Anticommuting sets for the cluster model in a field on a graph of five sites and seven bonds

Each site has a spin ½ with Pauli matrices X, Y, Z, and a string is a product of these. Enclose the lowest eigenvalue E₀ of
  (a) H = −X₁Z₂Z₃ − 2Z₁X₂Z₃Z₄Z₅ − 2Z₁Z₂X₃Z₄Z₅ − Z₂Z₃X₄ − Z₂Z₃X₅ − X₁ − X₂ − X₃ − X₄ − X₅
  (b) H = −X₁Z₂Z₃ − 2Z₁X₂Z₃Z₄Z₅ − 2Z₁Z₂X₃Z₄Z₅ − Z₂Z₃X₄ − Z₂Z₃X₅ − X₁ − 2X₂ − 2X₃ − X₄ − X₅
  (c) H = −X₁Z₂Z₃ − Z₁X₂Z₃Z₄Z₅ − Z₁Z₂X₃Z₄Z₅ − Z₂Z₃X₄ − Z₂Z₃X₅ − 2X₁ − 2X₂ − 2X₃ − 2X₄ − 2X₅

Bounds are rounded outwards (lower ones down, upper ones up). Percentages come from the rounded numbers as printed.

(a) Giving each term its own lowest eigenvalue, E₀ ≥ −12. These terms anticommute:
  X₁Z₂Z₃ with X₂, X₃
  Z₁X₂Z₃Z₄Z₅ with X₁, X₃, X₄, X₅
  Z₁Z₂X₃Z₄Z₅ with X₁, X₂, X₄, X₅
  Z₂Z₃X₄ with X₂, X₃
  Z₂Z₃X₅ with X₂, X₃
A sum Σ aP of mutually anticommuting strings squares to Σ a², so it is at least −√(Σ a²). Splitting the terms into such groups,
  −X₂ − X₁Z₂Z₃ ≥ −√(1 + 1) = −√2
  −X₃ − Z₂Z₃X₄ ≥ −√(1 + 1) = −√2
  −X₄ − 2Z₁Z₂X₃Z₄Z₅ ≥ −√(1 + 4) = −√5
  −X₅ − 2Z₁X₂Z₃Z₄Z₅ ≥ −√(1 + 4) = −√5
  −X₁ − Z₂Z₃X₅ ≥ −2 (term by term)
and E₀ ≥ −2 − 2√2 − 2√5 ≥ −9.3006.

Putting a = ⟨P⟩ gives Σ⟨P⟩² ≤ 1 on any such set. These inequalities can be added with weights, even where the sets overlap. The weighted sets
  4 × {X₁Z₂Z₃, X₃}
  4 × {Z₂Z₃X₄, X₂}
  2 × {Z₂Z₃X₅, X₂}
  2 × {Z₂Z₃X₅, X₃}
  6 × {Z₁Z₂X₃Z₄Z₅, X₄}
  3 × {Z₁Z₂X₃Z₄Z₅, X₅}
  6 × {Z₁X₂Z₃Z₄Z₅, X₁}
  3 × {Z₁X₂Z₃Z₄Z₅, X₅}
add up to 4⟨X₁Z₂Z₃⟩² + 9⟨Z₁X₂Z₃Z₄Z₅⟩² + 9⟨Z₁Z₂X₃Z₄Z₅⟩² + 4⟨Z₂Z₃X₄⟩² + 4⟨Z₂Z₃X₅⟩² + 6⟨X₁⟩² + 6⟨X₂⟩² + 6⟨X₃⟩² + 6⟨X₄⟩² + 6⟨X₅⟩² ≤ 30. By Cauchy–Schwarz, with each squared coupling divided by its coefficient in that sum,
  ⟨H⟩² ≤ 30·(1/4 + 4/9 + 4/9 + 1/4 + 1/4 + 1/6 + 1/6 + 1/6 + 1/6 + 1/6) = 445/6,
so E₀ ≥ −8.6121.

For an upper bound, start from the state with X₁Z₂Z₃ = Z₂Z₃X₄ = Z₂Z₃X₅ = Z₁Z₂X₃Z₄Z₅ = Z₁X₂Z₃Z₄Z₅ = 1. With c = cos θ and s = sin θ, U = exp(iθG/2) has U†PU = cP + i·sPG if P anticommutes with G. Apply U for
  G = Z₁Z₂X₃Y₄Z₅, c₁ = 4/5, s₁ = −3/5
Only products of the fixed strings have nonzero means in the starting state, so ⟨X₁Z₂Z₃⟩ = ⟨Z₂Z₃X₄⟩ = ⟨Z₂Z₃X₅⟩ = 1, ⟨Z₁X₂Z₃Z₄Z₅⟩ = ⟨Z₁Z₂X₃Z₄Z₅⟩ = c₁ = 4/5, ⟨X₁⟩ = ⟨X₄⟩ = ⟨X₅⟩ = −s₁ = 3/5, ⟨X₂⟩ = ⟨X₃⟩ = 0. This gives ⟨H⟩ = −1 − 2·(4/5) − 2·(4/5) − 1 − 1 − 3/5 − 3/5 − 3/5 = −8.

Hence −8.6121 ≤ E₀ ≤ −8, a gap of 7.7% of the trial energy's depth below the spectrum's mean (at 0). Numerically (uncertified) E₀ ≈ −8.0582, so the lower bound has 90% of the slack. In the numerical ground state the sets have Σ⟨P⟩² ≈ 0.99, 0.99, 0.99, 0.99, 0.99, 0.99, 0.99, 0.99. Equality in the bound would need, among other things, ⟨X₂⟩ ≈ 0.58 and ⟨X₃⟩ ≈ 0.58, where that state has 0.06 and 0.06.

(b) Term by term, E₀ ≥ −14. Grouping the terms,
  −2X₂ − X₁Z₂Z₃ ≥ −√(4 + 1) = −√5
  −2X₃ − 2Z₁X₂Z₃Z₄Z₅ ≥ −√(4 + 4) = −2√2
  −X₄ − 2Z₁Z₂X₃Z₄Z₅ ≥ −√(1 + 4) = −√5
  −X₁ − Z₂Z₃X₄ − X₅ − Z₂Z₃X₅ ≥ −4 (term by term)
and E₀ ≥ −4 − 2√2 − 2√5 ≥ −11.3006.

The weighted sets
  1 × {X₁Z₂Z₃, X₃}
  1 × {Z₂Z₃X₄, X₂}
  1 × {Z₂Z₃X₅, X₂}
  1 × {Z₁Z₂X₃Z₄Z₅, X₄}
  1 × {Z₁Z₂X₃Z₄Z₅, X₅}
  1 × {Z₁X₂Z₃Z₄Z₅, X₁}
  1 × {Z₁X₂Z₃Z₄Z₅, X₃}
add up to ⟨X₁Z₂Z₃⟩² + 2⟨Z₁X₂Z₃Z₄Z₅⟩² + 2⟨Z₁Z₂X₃Z₄Z₅⟩² + ⟨Z₂Z₃X₄⟩² + ⟨Z₂Z₃X₅⟩² + ⟨X₁⟩² + 2⟨X₂⟩² + 2⟨X₃⟩² + ⟨X₄⟩² + ⟨X₅⟩² ≤ 7. By Cauchy–Schwarz,
  ⟨H⟩² ≤ 7·(1 + 4/2 + 4/2 + 1 + 1 + 1 + 4/2 + 4/2 + 1 + 1) = 98,
so E₀ ≥ −7√2 ≥ −9.8995.

For an upper bound, start from the state with X₁ = X₂ = X₃ = X₄ = X₅ = 1. Apply U in turn for
  G = Z₂Y₃X₅, c₁ = 4/5, s₁ = 3/5
  G = Z₁Y₂X₃Z₄Z₅, c₂ = 24/25, s₂ = 7/25
Then ⟨X₁Z₂Z₃⟩ = ⟨Z₂Z₃X₄⟩ = ⟨Z₂Z₃X₅⟩ = s₁c₂ = 72/125, ⟨Z₁X₂Z₃Z₄Z₅⟩ = 0, ⟨Z₁Z₂X₃Z₄Z₅⟩ = c₁s₂ = 28/125, ⟨X₁⟩ = ⟨X₄⟩ = ⟨X₅⟩ = c₂ = 24/25, ⟨X₂⟩ = c₁c₂ = 96/125, ⟨X₃⟩ = c₁ = 4/5. This gives ⟨H⟩ = −72/125 − 2·(28/125) − 72/125 − 72/125 − 24/25 − 2·(96/125) − 2·(4/5) − 24/25 − 24/25 = −8.192.

Hence −9.8995 ≤ E₀ ≤ −8.192, a gap of 21% of the trial energy's depth below the spectrum's mean (at 0). Numerically E₀ ≈ −8.2462, so the lower bound has 97% of the slack.

(c) Term by term, E₀ ≥ −15. Grouping the terms,
  −2X₂ − X₁Z₂Z₃ ≥ −√(4 + 1) = −√5
  −2X₃ − Z₂Z₃X₄ ≥ −√(4 + 1) = −√5
  −2X₄ − Z₁X₂Z₃Z₄Z₅ ≥ −√(4 + 1) = −√5
  −2X₅ − Z₁Z₂X₃Z₄Z₅ ≥ −√(4 + 1) = −√5
  −2X₁ − Z₂Z₃X₅ ≥ −3 (term by term)
and E₀ ≥ −3 − 4√5 ≥ −11.9443.

The weighted sets
  4 × {X₁Z₂Z₃, X₃}
  4 × {Z₂Z₃X₄, X₂}
  2 × {Z₂Z₃X₅, X₂}
  2 × {Z₂Z₃X₅, X₃}
  5 × {Z₁Z₂X₃Z₄Z₅, X₄}
  3 × {Z₁Z₂X₃Z₄Z₅, X₅}
  5 × {Z₁X₂Z₃Z₄Z₅, X₁}
  2 × {Z₁X₂Z₃Z₄Z₅, X₅}
add up to 4⟨X₁Z₂Z₃⟩² + 7⟨Z₁X₂Z₃Z₄Z₅⟩² + 8⟨Z₁Z₂X₃Z₄Z₅⟩² + 4⟨Z₂Z₃X₄⟩² + 4⟨Z₂Z₃X₅⟩² + 5⟨X₁⟩² + 6⟨X₂⟩² + 6⟨X₃⟩² + 5⟨X₄⟩² + 5⟨X₅⟩² ≤ 27. By Cauchy–Schwarz,
  ⟨H⟩² ≤ 27·(1/4 + 1/7 + 1/8 + 1/4 + 1/4 + 4/5 + 4/6 + 4/6 + 4/5 + 4/5) = 35919/280,
so E₀ ≥ −11.3262.

For an upper bound, take these blocks side by side (unnormalized, with Z = 1 on ↑):
  |↑↑⟩ + |↑↓⟩ + |↓↑⟩ + |↓↓⟩ on sites 1 and 5, with ⟨X₁⟩ = ⟨X₅⟩ = 1, ⟨Z₁Z₅⟩ = 0
  2|↑↑⟩ + |↑↓⟩ + |↓↑⟩ + 2|↓↓⟩ on sites 2 and 3, with ⟨X₂⟩ = ⟨X₃⟩ = 4/5, ⟨X₂Z₃⟩ = ⟨Z₂X₃⟩ = 0, ⟨Z₂Z₃⟩ = 3/5
  |↑⟩ + |↓⟩ on site 4, with ⟨X₄⟩ = 1, ⟨Z₄⟩ = 0
A term's mean is the product of its parts' means in the blocks. This gives ⟨H⟩ = −3/5 − 3/5 − 3/5 − 2 − 2·(4/5) − 2·(4/5) − 2 − 2 = −11.

Hence −11.3262 ≤ E₀ ≤ −11, a gap of 3.0% of the trial energy's depth below the spectrum's mean (at 0). Numerically E₀ ≈ −11.0406, so the lower bound has 88% of the slack. In the ground state the sets have Σ⟨P⟩² ≈ 0.99, 0.99, 0.99, 0.99, 0.99, 0.99, 0.99, 0.99. Equality in the bound would need, among other things, ⟨Z₁X₂Z₃Z₄Z₅⟩ ≈ 0.34 and ⟨Z₁Z₂X₃Z₄Z₅⟩ ≈ 0.30, where that state has 0.04 and 0.04.